Partition function of an Ising model with couplings of both signs on a small-world ring

Spins σ = ±1 on sites a to l have H = −ΣJσσ′ over 15 bonds.
J = 1: al, bc, ef, fg, jk, kl
J = −1: ab, ac, cd, ck, de, ej, gh, hi, ij
Bound ln Z at kT = 1.

Bounds are rounded outwards (lower ones down, upper ones up), and the gaps between them come from the printed numbers.

As a trial state, keep only the tree ac, bc, cd, ck, de, ef, ej, fg, gh, hi, kl. Correlations multiply along it, with t = tanh(1) = 0.7616, so the other bonds' J⟨σσ⟩ are: ab via c, t²; al via ck, t³; ij via hgfe, t⁵; jk via edc, t⁴. Gibbs–Bogoliubov adds (t² + t³ + t⁴ + t⁵)/T to 12 ln 2 + 11 ln cosh(1), so ln Z ≥ 14.703. Retuning the tree's correlations gives 15.859, with ac moving most, to −0.99.

If a random tree contains each bond with probability ρ, then H is the mean of tree models with couplings J/ρ, and convexity bounds ln Z from above. With the two trees
ac, bc, cd, ck, ef, ej, gh, hi, ij, jk, kl
ab, al, bc, cd, ck, de, ef, fg, gh, ij, jk
equally likely, ln Z ≤ 12 ln 2 + 4 ln cosh(2) + 7 ln cosh(1) ≤ 16.655. Over all 301 spanning trees, ρ is the effective resistance: 162/301 on ac; 184/301 on ck; 191/301 on ab, bc; 205/301 on ej; 214/301 on al, kl; 235/301 on cd, de, jk; 249/301 on ef, fg, gh, hi, ij. That gives 16.428.

Any n sites can hold Σρ ≤ n − 1, and within that limit the best ρ evens out |J|/ρ. Taking the densest part each time, and then contracting it, gives the bonds among a, b, c, k, l, with Σ|J| = 6 for four tree bonds; then cd, de, ej, jk, with Σ|J| = 4 for three tree bonds; then ef, fg, gh, hi, ij, with Σ|J| = 5 for four tree bonds. So ln Z ≤ 12 ln 2 + 4 ln cosh(3/2) + 3 ln cosh(4/3) + 4 ln cosh(5/4) ≤ 16.405, whatever the signs.

Splitting Z by the relative signs of some spins merges them into one, which feels the sum of their fields. Each line bounds one branch's ln Z with its own best ρ, after any constant ΣJσσ′/T among the merged spins.
c = l: field b − d; 11 ln 2 + 5 ln cosh(6/5) + 5 ln cosh(1) ≤ 12.762
c = −l: field −2a + b − d − 2k; 11 ln 2 + 3 ln cosh(2) + 3 ln cosh(4/3) + 4 ln cosh(5/4) ≤ 16.265
c = l = a: field −d; 10 ln 2 + 5 ln cosh(6/5) + 3 ln cosh(1) ≤ 11.202
c = l = −a: field 2b − d; 10 ln 2 + ln cosh(2) + 5 ln cosh(6/5) + 3 ln cosh(1) ≤ 12.527
c = −l = a: field −d − 2k; −2 + 10 ln 2 + ln cosh(2) + 3 ln cosh(4/3) + 4 ln cosh(5/4) ≤ 10.922
c = −l = −a: field 2b − d − 2k; 2 + 10 ln 2 + 2 ln cosh(2) + 3 ln cosh(4/3) + 4 ln cosh(5/4) ≤ 16.247
c = l = a = b: field −d; 9 ln 2 + 5 ln cosh(6/5) + 3 ln cosh(1) ≤ 10.5082
c = l = a = −b: field −d; 9 ln 2 + 5 ln cosh(6/5) + 3 ln cosh(1) ≤ 10.5082
c = l = −a = b: field −d; 2 + 9 ln 2 + 5 ln cosh(6/5) + 3 ln cosh(1) ≤ 12.5082
c = l = −a = −b: field −d; −2 + 9 ln 2 + 5 ln cosh(6/5) + 3 ln cosh(1) ≤ 8.5082
c = −l = a = b: field −d − 2k; −2 + 9 ln 2 + ln cosh(2) + 3 ln cosh(4/3) + 4 ln cosh(5/4) ≤ 10.2284
c = −l = a = −b: field −d − 2k; −2 + 9 ln 2 + ln cosh(2) + 3 ln cosh(4/3) + 4 ln cosh(5/4) ≤ 10.2284
c = −l = −a = b: field −d − 2k; 4 + 9 ln 2 + ln cosh(2) + 3 ln cosh(4/3) + 4 ln cosh(5/4) ≤ 16.2284
c = −l = −a = −b: field −d − 2k; 9 ln 2 + ln cosh(2) + 3 ln cosh(4/3) + 4 ln cosh(5/4) ≤ 12.2284
The table sums Z over these branches and those of further splits, giving each its own retuned tree for the lower bound. The spins are picked greedily for the upper bound, in an untimed search. Gaps are relative to ln Z − 12 ln 2, which by enumeration is 7.693.
spins merged | ln Z ≥ | ln Z ≤ | gap | time
cl | 15.873 | 16.295 | 5.5% | 0.08 s
cla | 15.875 | 16.282 | 5.3% | 0.2 s
clab | 15.875 | 16.282 | 5.3% | 0.3 s
clabk | 15.877 | 16.296 | 5.4% | 0.5 s
clabke | 15.922 | 16.156 | 3.0% | 0.5 s
clabked | 15.922 | 16.156 | 3.0% | 0.9 s
clabkedf | 15.947 | 16.168 | 2.9% | 1 s

Of one ring of 3 bonds, none is frustrated; of one ring of 4 bonds, none is frustrated. Enumeration gives the levels −15 (×2), −11 (×30), −9 (×50), −7 (×156), … and ln Z = 16.011. Bethe's choice ρ = 1 gives 14.824, which the bounds already show to be too low. At other temperatures, without branching, ln Z is bounded as follows.
T | tree ≥ | exact | reweighted ≤
4 | 8.68 | 8.80 | 8.95
2 | 9.96 | 10.31 | 10.71
1/2 | 30.69 | 30.70 | 30.75
1/4 | 60.69 | 60.69 | 60.70